Weighted clusters for the spin-1/2 XXZ model in a field on a modulated simple cubic lattice, J = (0.5, 1), Δ = 0.5, h = 2

Spins 1/2 sit on an infinite simple cubic lattice with a periodic pattern of couplings. Its 3D cell has three sites (A1, A2, B), and A2(−1,0,0) is A2 shifted by (−1,0,0) cells. Each cell's nine bonds form two symmetry classes:
class 1, J₁ = 0.5: A1–A2, A1–A2(−1,0,0), A1–A2(−1,1,0) (making sheets)
class 2, J₂ = 1: A1–B, A1–B(0,1,0), A1–B(−1,1,0), A2–B(0,0,−1), A2–B(1,0,−1), A2–B(0,1,−1) (making sheets)
H = Σ J (SˣᵢSˣⱼ + SʸᵢSʸⱼ + Δ SᶻᵢSᶻⱼ) − h Σ Sᶻᵢ counts each bond once, with Δ = 0.5, h = 2 and ħ = 1. Bound the ground-state energy per site, e.

Bounds are rounded outwards (lower ones down, upper ones up), and the levels in the term-by-term sum down; a tiny safety margin can shift even round values. Unless stated otherwise, gaps and percentages come from the printed numbers.

Let t₁, t₂ be the means of ⟨SˣSˣ + SʸSʸ⟩ over each class, z₁, z₂ those of ⟨SᶻSᶻ⟩ over each class and m(A), m(B) those of ⟨Sᶻ⟩ over each letter's sites. Then e = 0.5 t₁ + 2t₂ + 0.25 z₁ + z₂ − (4/3)m(A) − (2/3)m(B). Let each bond take the field (4/9)|J| from an A site and (1/3)|J| from a B site. One bond splits by its total Sᶻ, with levels −0.3125, 0.1875, −23/144, 41/144 in class 1; −0.125 ± √(0.5² + (1/18)²), −19/72, 37/72 in class 2. Term by term, e ≥ −0.3125 − 2 × 0.6281 = −1.5687.

Any state bounds e from above. These repeat a unit along the given cell vectors, perhaps with commuting or disjoint gates on top, so that interval arithmetic can evaluate them on the infinite lattice.
optimized unit | repeated by | e ≤
six unentangled spins | (1,0,0) (0,1,0) (0,0,2) | −0.8975
six spins with 18 commuting gates exp(−iθSᶻSᶻ), one a bond, in local axes | (1,0,0) (0,1,0) (0,0,2) | −0.9358
two 12-site clusters | (2,−2,0) (1,1,0) (0,0,2) | −0.9232
two 12-site clusters joined by five 4-site and one 3-site gate | (2,−2,0) (1,1,0) (0,0,2) | −0.9350

For Anderson's cluster bound, spread one cell's total couplings, 1.5 for t₁, 6 for t₂, 0.75 for z₁, 3 for z₂, −4 for m(A) and −2 for m(B), over the matching terms in a cluster, to make an operator W. Averaged over its symmetry copies, ⟨W⟩ = 3e in the ground state, so e ≥ λ/3 for its lowest eigenvalue λ. The weights can be tuned, and other terms added with weights that cancel over equivalent places, since neither changes that average. These are six of 50 clusters tried with tuned weights, each the best trade-off of bound and simplicity in its size range, except III, picked as a weaker contrast:
I, a class-2 bond with three of its ten neighbours: A1, B, A2(−1,1,0), B(0,1,0), B(−1,1,0)
II, B with five of its six neighbours and one further site: B, A1, A1(0,−1,0), A1(1,−1,0), A2(0,0,1), A2(−1,0,1), A1(0,0,1)
III, a class-1 hexagon with two of its 20 neighbours: A1, A2, A1(1,0,0), A2(0,1,0), A1(0,1,0), A2(−1,1,0), B(0,1,0), B(0,1,−1)
IV, a class-2 bond with seven of its ten neighbours: A1, B, A2(−1,1,0), A2(0,0,1), A2(−1,0,1), B(0,1,0), B(−1,1,0), A2, A2(−1,0,0)
V, a class-2 bond with nine of its ten neighbours and one further site: A1, B, A2(−1,1,0), A1(0,−1,0), A1(1,−1,0), A2, A2(−1,0,0), B(0,0,−1), A2(0,0,1), A2(−1,0,1), B(0,1,0), B(−1,1,0)
VI, a class-2 bond with nine of its ten neighbours and three further sites: A1, B, A2(−1,1,0), A1(0,−1,0), A1(1,−1,0), A2, A2(−1,0,0), A2(0,−1,0), A2(0,0,1), A2(−1,0,1), B(0,0,−1), B(0,1,0), B(−1,1,0), A2(−1,1,1)

The table has certified lower bounds on e, with the number of free weights in brackets. The gap is from a row's best bound to the best trial state's energy, relative to that energy's magnitude, 0.9358.
cluster | sites | bonds by class | equal weights | tuned weights | added pair terms | added three-site terms | gap | seconds
I | 5 | 1+3 | −1.2458 | −1.0575 (4) | −1.0575 (6) | −1.0575 (11) | 13% | 0.2
II | 7 | 2+5 | −1.0747 | −1.0390 (7) | −1.0390 (13) | −1.0390 (39) | 11% | 0.6
III | 8 | 6+6 | −1.1016 | none free | none free | none free | 18% | 0.4
IV | 9 | 3+7 | −1.1839 | −1.0095 (12) | −1.0050 (26) | −1.0031 (110) | 7.2% | 4
V | 12 | 5+11 | −1.0956 | −0.9894 (20) | −0.9819 (48) | not run | 4.9% | 13
VI | 14 | 7+14 | −1.0548 | −0.9861 (28) | −0.9766 (74) | not run | 4.4% | 54
On VI, tuned weights close 58% of the gap from −1.0548 and added pair terms 8.0%. The 7 sites of II beat the 8 of III by 0.0626.

Number the sites of IV from 1 to 9. Each row's terms share its weight evenly.
for | terms | equal weight | mean in a ground state of that W | tuned weight
t₁ | 1–3 | 0.5 | −0.104 | 0.5
t₁ | 1–8, 1–9 | 1 | −0.104 | 1
t₂ | 1–2 | 6/7 | −0.254 | 3.57
t₂ | 1–6, 1–7 | 12/7 | −0.284 | 1.69
t₂ | 2–4, 2–5 | 12/7 | −0.286 | 0.88
t₂ | 4–6, 5–7 | 12/7 | −0.217 | −0.14
z₁ | 1–3 | 0.25 | −0.034 | 0.25
z₁ | 1–8, 1–9 | 0.5 | −0.034 | 0.5
z₂ | 1–2 | 3/7 | −0.058 | −1.5
z₂ | 1–6, 1–7 | 6/7 | −0.090 | 2.55
z₂ | 2–4, 2–5 | 6/7 | −0.050 | 1.1
z₂ | 4–6, 5–7 | 6/7 | 0.011 | 0.85
m(A) | 1 | −2/3 | −0.049 | −2.87
m(A) | 3 | −2/3 | 0.478 | −0.16
m(A) | 4, 5 | −4/3 | 0.223 | −0.65
m(A) | 8, 9 | −4/3 | 0.478 | −0.32
m(B) | 2 | −2/3 | 0.124 | −0.74
m(B) | 6, 7 | −4/3 | 0.272 | −1.26
Equal weights let m(A) be −0.049 on site 1 but 0.478 on the equivalent site 8. Tuning gives these two terms the weights −2.9 and −0.16, and both means become 0.255 in a mixture of the tuned W's lowest states. For total Sᶻ = −1/2, 1/2, 3/2, 5/2, 7/2, W's lowest levels are −2.8165, −2.9535, −3.0285, −3.0284, −2.8731, and no other sector goes below the least of them. With these rounded weights, interval Cholesky factorization proves W ≥ −3.0286, so e ≥ −1.0096. The table's −1.0095 comes from a separate certificate, with the weights tuned to seven decimals.

That optimum still tells apart operators that the lattice makes equivalent. Added terms equalize the sets (a), (b) and (c) in turn, each the best of up to four tried, using four of the 14 further free weights.
set | added terms | mean just before its turn | weight
(a) | SˣSˣ + SʸSʸ on 2–8, 2–9 | 0.197 | −0.7
(a) | SˣSˣ + SʸSʸ on 3–6, 3–7 | 0.215 | 0.35
(a) | SˣSˣ + SʸSʸ on 6–8, 7–9 | 0.215 | 0.35
(b) | SˣSˣ + SʸSʸ on 2–6, 2–7 | 0.243 | −0.458
(b) | SˣSˣ + SʸSʸ on 6–7 | 0.257 | 0.458
(c) | SˣSˣ + SʸSʸ on 2–3 | 0.203 | −0.35
(c) | SˣSˣ + SʸSʸ on 6–9, 7–8 | 0.217 | 0.35
The 18 earlier weights are now 0.5, 1, 2.192, 3.071, 1.015, −0.278, 0.25, 0.5, 0.561, 0.157, 1.591, 0.691, −2.816, −0.158, −0.71, −0.316, −1.542, −0.458. With this rounding, W ≥ −3.0198, so e ≥ −1.0066, a gain of 0.003. With unrounded weights, the three steps bring 47%, 26% and 27% of the gain. The table's −1.0050 comes from a separate certificate, with all 26 free weights tuned to seven decimals.

The best lower bound is the table's entry for VI with added pair terms, whose certificate isn't printed. So −0.9766 ≤ e ≤ −0.9358, which is 0.0383 to 0.0791 below the unentangled state's −0.8975. Diagonalizing 12 sites with periods (1,0,1) (1,0,−1) (1,−2,0) gives an uncertified −0.8376, which the upper bound rules out for the infinite lattice.
uncertified mean | optimum of cluster VI | best trial state | difference × coefficient in e
t₁ | −0.1740 | −0.1668 | 0.0036
t₂ | −0.2251 | −0.2057 | 0.0388
z₁ | 0.0600 | 0.0708 | 0.0027
z₂ | 0.0048 | 0.0230 | 0.0182
m(A) | 0.2725 | 0.2805 | −0.0107
m(B) | 0.1439 | 0.1618 | −0.0119
The last column adds up to 0.0407, which differs from cluster VI's gap of 0.0408 owing to rounding.

Retuning cluster V, without added terms, at other values of h gives these bounds, beside some of its uncertified means:
h | e ≥ | m(A) | m(B)
0.5 | −0.7721 | 0.08 | 0.02
1 | −0.8160 | 0.15 | 0.04
1.5 | −0.8893 | 0.22 | 0.08
2.5 | −1.1168 | 0.32 | 0.20
3 | −1.2753 | 0.36 | 0.27
4 | −1.6876 | 0.50 | 0.50
Used as a trial state at another h, the original ground state has energy e + (−(2/3)m(A) − (1/3)m(B))(h − 2), which can't be below that row's bound. Since e ≤ −0.9358, h = 3 gives (2/3)m(A) + (1/3)m(B) ≤ (−1.2753 + 0.9358)/(−1) ≤ 0.340 and h = 1 gives (2/3)m(A) + (1/3)m(B) ≥ (−0.8160 + 0.9358)/1 ≥ 0.119.